Ising model on the square-kagome lattice, with J₁, J₂, J₄, W and h

The infinite square-kagome lattice has sites (−1,−1), (1,−1), (−1,1), (1,1) of type A and (3,0), (0,3) of type B, repeated with periods (6,0) and (0,6), with metric R² = x² + y². Each site has a spin σ = ±1, and H = Σ J σᵢσⱼ + Σ W σᵢσⱼσₖ − Σ h σᵢ, counting each pair once, with couplings labelled by symmetry class. W acts on every image of the right triangle (1,−1), (−1,1), (1,1) (2/3 per site).

class | R² | example | pairs per site
1 | 4 | (−1,1) to (1,1), A–A | 2/3
2 | 5 | (1,1) to (3,0), A–B | 4/3
4 | 16 | (1,1) to (5,1), A–A | 2/3

Bound the ground-state energy per site, E₀, for (J₁, J₂, J₄, W, h) = (−20, −3, 8, 3, 1), (5, 1, −3, 2, 12) and (3, −1, −1, 1, 2).

With spatial averages M = ⟨σ⟩, C = ⟨σᵢσⱼ⟩ and T = ⟨σᵢσⱼσₖ⟩, the energy per site is E = (2/3)J₁C₁ + (4/3)J₂C₂ + (2/3)J₄C₄ + (2/3)WT − (2/3)hM_A − (1/3)hM_B. An inequality that holds in every state of a small cluster can be averaged over all the cluster's symmetry images. That makes it a linear constraint on these moments in any configuration, periodic or not. Below, a, b, c, … are the values on a cluster's sites, in order, and brackets give the classes of their pairs. Each step adds a constraint that the last optimum violates, and minimizes E again. The steps were picked from a wider search, with the final certificate known.

For (−20, −3, 8, 3, 1), E = −(2/3)M_A − (1/3)M_B − (40/3)C₁ − 4C₂ + (16/3)C₄ + 2T. Term by term, E ≥ −77/3 at the moments (M_A, M_B, C₁, C₂, C₄, T) = (1, 1, 1, 1, −1, −1).
On the pair a (1,1), b (5,1) [types AA; in class 4], L₁ = ⟨(1−a)(1−b)⟩ = 1 − 2M_A + C₄ ≥ 0. It was −2 at the last optimum; now linear programming gives E ≥ −25 at (0, 1, 1, 1, −1, −1).
On (3,0), (1,1) [types BA; in class 2], L₂ = ⟨(1−a)(1+b)⟩ = 1 + M_A − M_B − C₂ ≥ 0. It was −1; now E ≥ −74/3 at (0, 0, 1, 1, −1, −1).
On the triangle a (3,0), b (1,1), c (5,1) [types BAA; ab, ac in class 2; bc in 4], ⟨(b+c−a)²⟩ = 3 − 4C₂ + 2C₄ ≥ 1, as the sum is odd, so L₃ = 1 − 2C₂ + C₄ ≥ 0. It was −2; now E ≥ −21 at (0, 1, 1, 0, −1, −1).
On (1,−1), (−1,1), (1,1) [types AAA], add these lines, whose means follow the arrows:
  −(a + b) → −2M_A
  −(ac + bc) → −2C₁
  2abc → 2T
Over 2³ states the least sum is −2, so L₄ = 1 − M_A − C₁ + T ≥ 0. It was −1; now E ≥ −20 at (−1, 0, 1, 0, −1, −1).
On the sites of L₁, L₅ = ⟨(1+a)(1+b)⟩ = 1 + 2M_A + C₄ ≥ 0. It was −2; now E ≥ −19 at (0, 1, 1, 0, −1, 0).
The certificate is E + 19 = 2L₃ + 2L₄ + (2/3)L₅ + (1/3)(1 − M_B) + (34/3)(1 − C₁) + (8/3)(1 + C₄), in which no term is negative. From above, a search of periodic cells suggests σ = −1 only where x + y ≡ 0, 2, 10 mod 12 (12-site cell). Per cell 0 of 8, 8 of 16 and 8 of 8 pairs are antiparallel, which matches the optimum, so E₀ = −19.
Relative to the ordering energy (a uniformly random configuration’s energy minus this one’s), 19, the gap went 35%, 32%, 30%, 11%, 5.3%, 0, and dropping one constraint reopens it to 19% (L₃), 11% (L₄) or 5.3% (L₅). For general couplings the multipliers are −2J₂/3 on L₃, 2W/3 on L₄, (W − h)/3 on L₅, h/3 on (1 − M_B), (−2J₁ − 2W)/3 on (1 − C₁) and (2J₂ + 2J₄ − W + h)/3 on (1 + C₄). Varying J₂ alone, the proof holds for −7 ≤ J₂ ≤ 0.

For (5, 1, −3, 2, 12), E = −8M_A − 4M_B + (10/3)C₁ + (4/3)C₂ − 2C₄ + (4/3)T. With L₁ to L₅, E ≥ −20 at (1, 1, −1, −1, 1, −1).
On (−1,1), (1,1) [types AA; in class 1], L₆ = ⟨(1−a)(1−b)⟩ = 1 − 2M_A + C₁ ≥ 0. It was −2; now E ≥ −112/9 at (1/3, 1, −1/3, −1, 1, −1).
On the sites of L₂, L₇ = ⟨(1−a)(1−b)⟩ = 1 − M_A − M_B + C₂ ≥ 0. It was −4/3; now E ≥ −32/3 at (1/3, 1, −1/3, 1/3, 1, −1).
On the square a (−1,−1), b (1,−1), c (−1,1), d (1,1) [types AAAA], add:
  ab + ac + bd + cd → 4C₁
  2(abc + abd + acd + bcd) → 8T
Over 2⁴ states the least sum is −4, so L₈ = 1 + C₁ + 2T ≥ 0. It was −4/3; now E ≥ −10 at (1/2, 1, 0, 1/2, 1, −1/2).
The certificate is E + 10 = (1/3)L₄ + (19/6)L₆ + (4/3)L₇ + (1/2)L₈ + (8/3)(1 − M_B) + 2(1 − C₄). Take σ = −1 only at (1,1), (5,1), (1,5), (5,5), with periods (12,0), (0,12) (24-site cell). Per cell 8 of 16, 8 of 32 and 0 of 16 pairs are antiparallel, which matches the optimum, so E₀ = −10.
Relative to the ordering energy, 10, the gap went 100%, 24%, 6.7%, 0, and dropping one constraint reopens it to 6.7% (L₄), 60% (L₆), 20% (L₇) or 6.7% (L₈). As M_A = 1/2 − (1/4)L₄ − (3/8)L₆ + (1/8)L₈, any configuration within ε of E₀ has 1/2 − (3/4)ε ≤ M_A ≤ 1/2 + (1/4)ε.

For (3, −1, −1, 1, 2), E = −(4/3)M_A − (2/3)M_B + 2C₁ − (4/3)C₂ − (2/3)C₄ + (2/3)T. With L₁ to L₈, E ≥ −4 at (0, 0, −1, 1, 1, 0).
On (1,−1), (3,0), (1,1) [types ABA; ac in 1; ab, bc in 2], (a−b+c)² ≥ 1 gives L₉ = 1 + C₁ − 2C₂ ≥ 0. It was −2; now E ≥ −10/3 at (0, 1, −1, 0, 1, 0).
The certificate is E + 10/3 = (2/3)L₆ + (1/3)L₈ + (2/3)L₉ + (2/3)(1 − M_B) + (1/3)(1 + C₁) + (2/3)(1 − C₄). Take σ = −1 only where x + y ≡ 0 mod 4 (12-site cell). Per cell 8 of 8, 8 of 16 and 0 of 8 pairs are antiparallel, which matches the optimum, so E₀ = −10/3.
Relative to the ordering energy, 10/3, the gap went 20%, 0, and dropping one constraint reopens it to 20% (L₆), 20% (L₈) or 20% (L₉). The simpler choice of σ = −1 only where x − y ≡ 2 mod 3 (6-site cell) has moments (1/2, 1, 0, 1/2, 0, −1/2), so the certificate's nonzero terms are 1 + C₁ = 1 and 1 − C₄ = 1, and it lies (1/3)·1 + (2/3)·1 = 1 above the lower bound.

The searches whose results were kept took 0.5 s.